Weighted clusters for the SU(5) Heisenberg model on the anisotropic triangular lattice, J = (1, 0.5)

SU(5) spins, each with five colours, sit on the infinite anisotropic triangular lattice. Its 2D cell has one site (A), and A(0,1) is A shifted by (0,1) cells. Each cell's three bonds form two symmetry classes:
class 1, J₁ = 1: A–A(0,1), A–A(1,−1) (making a connected net)
class 2, J₂ = 0.5: A–A(1,0) (making chains)
H = Σ J Pᵢⱼ counts each bond once. Pᵢⱼ swaps two sites' colours. Bound the ground-state energy per site, e.

Bounds are rounded outwards (lower ones down, upper ones up), and a tiny safety margin can shift even round values. Gaps and percentages come from the printed numbers.

Let p₁, p₂ be the means of ⟨P⟩ over each class. Then e = 2p₁ + 0.5 p₂. The contents of Young diagrams with at most five rows show p₁ ≥ −1 on a bond and 4p₁ + 2p₂ ≥ −4 on a six-arm star (A, A(1,0), A(−1,0), A(0,1), A(0,−1), A(1,−1), A(−1,1)). Multiplying by 1 and 0.25 and summing gives e ≥ −2.0000.

Any state bounds e from above. These repeat a unit along the given cell vectors, perhaps with commuting or disjoint gates on top, so that interval arithmetic can evaluate them on the infinite lattice.
optimized unit | repeated by | e ≤
three unentangled spins | (1,1) (1,−2) | 10⁻⁶
two 6-site clusters | (3,0) (2,−4) | −0.9004
two 6-site clusters joined by six 2-site gates | (3,−3) (1,3) | −0.9181

For Anderson's cluster bound, spread one cell's total couplings, 2 for p₁ and 0.5 for p₂, over the matching terms in a cluster, to make an operator W. Averaged over its symmetry copies, ⟨W⟩ = e in the ground state, so e ≥ λ for its lowest eigenvalue λ. The weights can be tuned, and other terms added with weights that cancel over equivalent places, since neither changes that average. These are four of 26 clusters tried with tuned weights, each the best trade-off of bound and simplicity in its size range, except III, picked as a weaker contrast:
I, a triangle: A, A(1,0), A(0,1)
II, A with its six neighbours: A, A(1,0), A(−1,0), A(0,1), A(0,−1), A(1,−1), A(−1,1)
III, a triangle with four of its nine neighbours: A, A(1,0), A(0,1), A(0,2), A(−1,2), A(0,−1), A(2,−1)
IV, A with its six neighbours and two further sites: A, A(1,0), A(−1,0), A(0,1), A(0,−1), A(1,−1), A(−1,1), A(1,−2), A(−1,2)

The table has certified lower bounds on e, with the number of free weights in brackets. The gap is from a row's best bound to the best trial state's energy, relative to 1.4181, that state's depth below the infinite-temperature energy 0.5.
cluster | sites | bonds by class | equal weights | tuned weights | added pair terms | added three-site terms | gap | seconds
I | 3 | 2+1 | −2.5001 | none free | none free | not run | 112% | <0.1
II | 7 | 8+4 | −1.8647 | −1.7981 (2) | none free | −1.7981 (5) | 62% | 0.7
III | 7 | 6+2 | −2.0836 | −2.0715 (3) | −2.0692 (4) | −2.0691 (8) | 81% | 0.7
IV | 9 | 12+4 | −1.8216 | −1.6013 (3) | −1.5996 (5) | not run | 48% | 2
On IV, tuned weights close 24% of the gap from −1.8216 and added pair terms 0.19%.

Number the sites of IV from 1 to 9. Each row's terms share its weight evenly.
for | terms | equal weight | mean in a ground state of that W | tuned weight
p₁ | 1–4, 1–5, 1–6, 1–7 | 2/3 | −0.574 | 1.59
p₁ | 2–4, 2–6, 3–5, 3–7 | 2/3 | −0.713 | 0.02
p₁ | 4–9, 5–8, 6–8, 7–9 | 2/3 | −0.933 | 0.39
p₂ | 1–2, 1–3 | 0.25 | −0.506 | 0.55
p₂ | 4–7, 5–6 | 0.25 | −0.861 | −0.05
Equal weights let p₁ be −0.933 on 4–9 but −0.574 on the equivalent 1–4. Tuning gives these two terms the weights 0.098 and 0.40, and both means become −0.658 in a mixture of the tuned W's lowest states. For the Young diagrams [3,3,1,1,1], [3,2,2,1,1], [2,2,2,2,1], [4,2,1,1,1], [5,1,1,1,1], W's lowest levels are −1.6015, −1.6014, −1.6013, −1.5998, −1.4741, and no other sector goes below the least of them. With these rounded weights, interval Cholesky factorization proves W ≥ −1.6015, so e ≥ −1.6015. The table's −1.6013 comes from a separate certificate, with the weights tuned to seven decimals.

That optimum still tells apart operators that the lattice makes equivalent. Added terms equalize the set below, the best of up to four tried, using one of the two further free weights.
added terms | mean beforehand | weight
P on 1–8, 1–9 | 0.109 | 0.0267
P on 4–6, 5–7 | 0.025 | −0.0267
The five earlier weights are now 1.6327, 0.0158, 0.3515, 0.5536, −0.0536. With this rounding, W ≥ −1.5999, so e ≥ −1.5999, a gain of 0.0016. The table's −1.5996 comes from a separate certificate, with all five free weights tuned to seven decimals.

The best lower bound is the table's entry for IV with added pair terms, whose certificate isn't printed. So −1.5996 ≤ e ≤ −0.9181, which is 0.9181 to 1.5996 below the unentangled state's 0.
uncertified mean | optimum of cluster IV | best trial state | difference × coefficient in e
p₁ | −0.6546 | −0.4228 | 0.4636
p₂ | −0.5809 | −0.1451 | 0.2179
The last column adds up to 0.6815, which is cluster IV's gap.

Retuning cluster II, without added terms, at other values of J₂ gives these bounds, beside its uncertified means:
J₂ | e ≥ | p₁ | p₂
−0.1 | −1.6044 | −0.82 | −0.30
0.1 | −1.6651 | −0.82 | −0.31
0.3 | −1.7293 | −0.81 | −0.33
0.7 | −1.8729 | −0.80 | −0.39
0.9 | −1.9557 | −0.78 | −0.43
1.3 | −2.3001 | −0.50 | −1.00